Partition function of an Ising spin glass on the Grötzsch graph

Spins σ = ±1 on sites a to k have H = −ΣJσσ′ over 20 bonds.
J = 1: ab, ad, ag, ai, bc, bh, ce, cg, dj, eh, hk, jk
J = −1: bf, cj, de, df, ei, fk, gk, ik
Bound ln Z at kT = 2.

Bounds are rounded outwards (lower ones down, upper ones up), and the gaps between them come from the printed numbers.

As a trial state, keep only the tree ai, bf, bh, cj, de, dj, ei, gk, hk, ik. Correlations multiply along it, with t = tanh(1/2) = 0.4621, so the other bonds' J⟨σσ⟩ are: ab via ikh, −t⁴; ad via ie, t³; ag via ik, t³; bc via hkiedj, t⁷; ce via jd, t³; cg via jdeik, −t⁶; df via eikhb, −t⁶; eh via ik, t³; fk via bh, t³; jk via dei, −t⁴. Gibbs–Bogoliubov adds (5t³ − 2t⁴ − 2t⁶ + t⁷)/T to 11 ln 2 + 10 ln cosh(1/2), so ln Z ≥ 9.019. Retuning the tree's correlations gives 9.094, with ai moving most, to 0.65.

If a random tree contains each bond with probability ρ, then H is the mean of tree models with couplings J/ρ, and convexity bounds ln Z from above. With the two trees
ad, bc, bh, ce, cg, de, dj, fk, hk, ik
ab, ag, ai, bf, cj, df, eh, ei, gk, jk
equally likely, ln Z ≤ 11 ln 2 + 10 ln cosh(1) ≤ 11.963. Over all 38,642 spanning trees, ρ is the effective resistance: 66/139 on ab, ad, bc, ce, de; 69/139 on fk, gk, hk, ik, jk; 143/278 on ag, ai, bf, bh, cg, cj, df, dj, eh, ei. That gives 11.965.

Any n sites can hold Σρ ≤ n − 1, and within that limit the best ρ evens out |J|/ρ. The densest part is the whole graph, with Σ|J| = 20 for ten tree bonds. So ln Z ≤ 11 ln 2 + 10 ln cosh(1) ≤ 11.963, whatever the signs.

Splitting Z by the relative signs of some spins merges them into one, which feels the sum of their fields. Each line bounds one branch's ln Z with its own best ρ, after any constant ΣJσσ′/T among the merged spins.
a = f: field g + i − k; 10 ln 2 + 9 ln cosh(8/9) ≤ 10.0986
a = −f: field 2b + 2d + g + i + k; 10 ln 2 + 9 ln cosh(10/9) ≤ 11.6192
a = f = k: field h + j; −1/2 + 9 ln 2 + 6 ln cosh(3/4) + 2 ln cosh(1/2) ≤ 7.5282
a = f = −k: field 2g − h + 2i − j; 1/2 + 9 ln 2 + 2 ln cosh(1) + 6 ln cosh(11/12) ≤ 9.8370
a = −f = k: field 2b + 2d + h + j; 1/2 + 9 ln 2 + 6 ln cosh(13/12) + 2 ln cosh(1/2) ≤ 9.9705
a = −f = −k: field 2b + 2d + 2g − h + 2i − j; −1/2 + 9 ln 2 + 8 ln cosh(19/16) ≤ 10.4047
a = f = k = b: field c + 2h + j; −1/2 + 8 ln 2 + ln cosh(1) + 4 ln cosh(7/8) + 2 ln cosh(1/2) ≤ 7.0875
a = f = k = −b: field −c + j; −1/2 + 8 ln 2 + 4 ln cosh(3/4) + 3 ln cosh(1/2) ≤ 6.4386
a = f = −k = b: field c + 2g + 2i − j; 1/2 + 8 ln 2 + 6 ln cosh(1) + ln cosh(1/2) ≤ 8.7680
a = f = −k = −b: field −c + 2g − 2h + 2i − j; 1/2 + 8 ln 2 + 5 ln cosh(11/10) + 2 ln cosh(1) ≤ 9.4725
a = −f = k = b: field c + 2d + 2h + j; 3/2 + 8 ln 2 + 5 ln cosh(11/10) + 2 ln cosh(1/2) ≤ 9.8451
a = −f = k = −b: field −c + 2d + j; −1/2 + 8 ln 2 + 4 ln cosh(1) + 3 ln cosh(1/2) ≤ 7.1407
a = −f = −k = b: field c + 2d + 2g + 2i − j; 1/2 + 8 ln 2 + 6 ln cosh(7/6) + ln cosh(1/2) ≤ 9.5618
a = −f = −k = −b: field −c + 2d + 2g − 2h + 2i − j; −3/2 + 8 ln 2 + 7 ln cosh(17/14) ≤ 8.2846
The table sums Z over these branches and those of further splits, giving each its own retuned tree for the lower bound. The spins are picked greedily for the upper bound, in an untimed search. Gaps are relative to ln Z − 11 ln 2, which by enumeration is 2.368.
spins merged | ln Z ≥ | ln Z ≤ | gap | time
af | 9.394 | 11.817 | 102% | 0.09 s
afk | 9.678 | 11.225 | 65% | 0.2 s
afkb | 9.820 | 10.995 | 50% | 0.3 s
afkbj | 9.893 | 10.494 | 25% | 0.4 s
afkbje | 9.978 | 10.156 | 7.5% | 0.4 s
afkbjec | 9.993 | 9.994 | 0.042% | 0.1 s

Of ten rings of 4 bonds, none is frustrated; of 31 rings of 5 bonds, all are frustrated. Enumeration gives the levels −12 (×10), −10 (×52), −8 (×90), −6 (×110), … and ln Z = 9.993. Bethe's choice ρ = 1 gives 10.027, which the bounds already show to be too high. At other temperatures, without branching, ln Z is bounded as follows.
T | tree ≥ | exact | reweighted ≤
8 | 7.70 | 7.78 | 7.94
4 | 7.95 | 8.26 | 8.83
1 | 13.83 | 14.95 | 20.88
1/2 | 25.44 | 26.40 | 40.70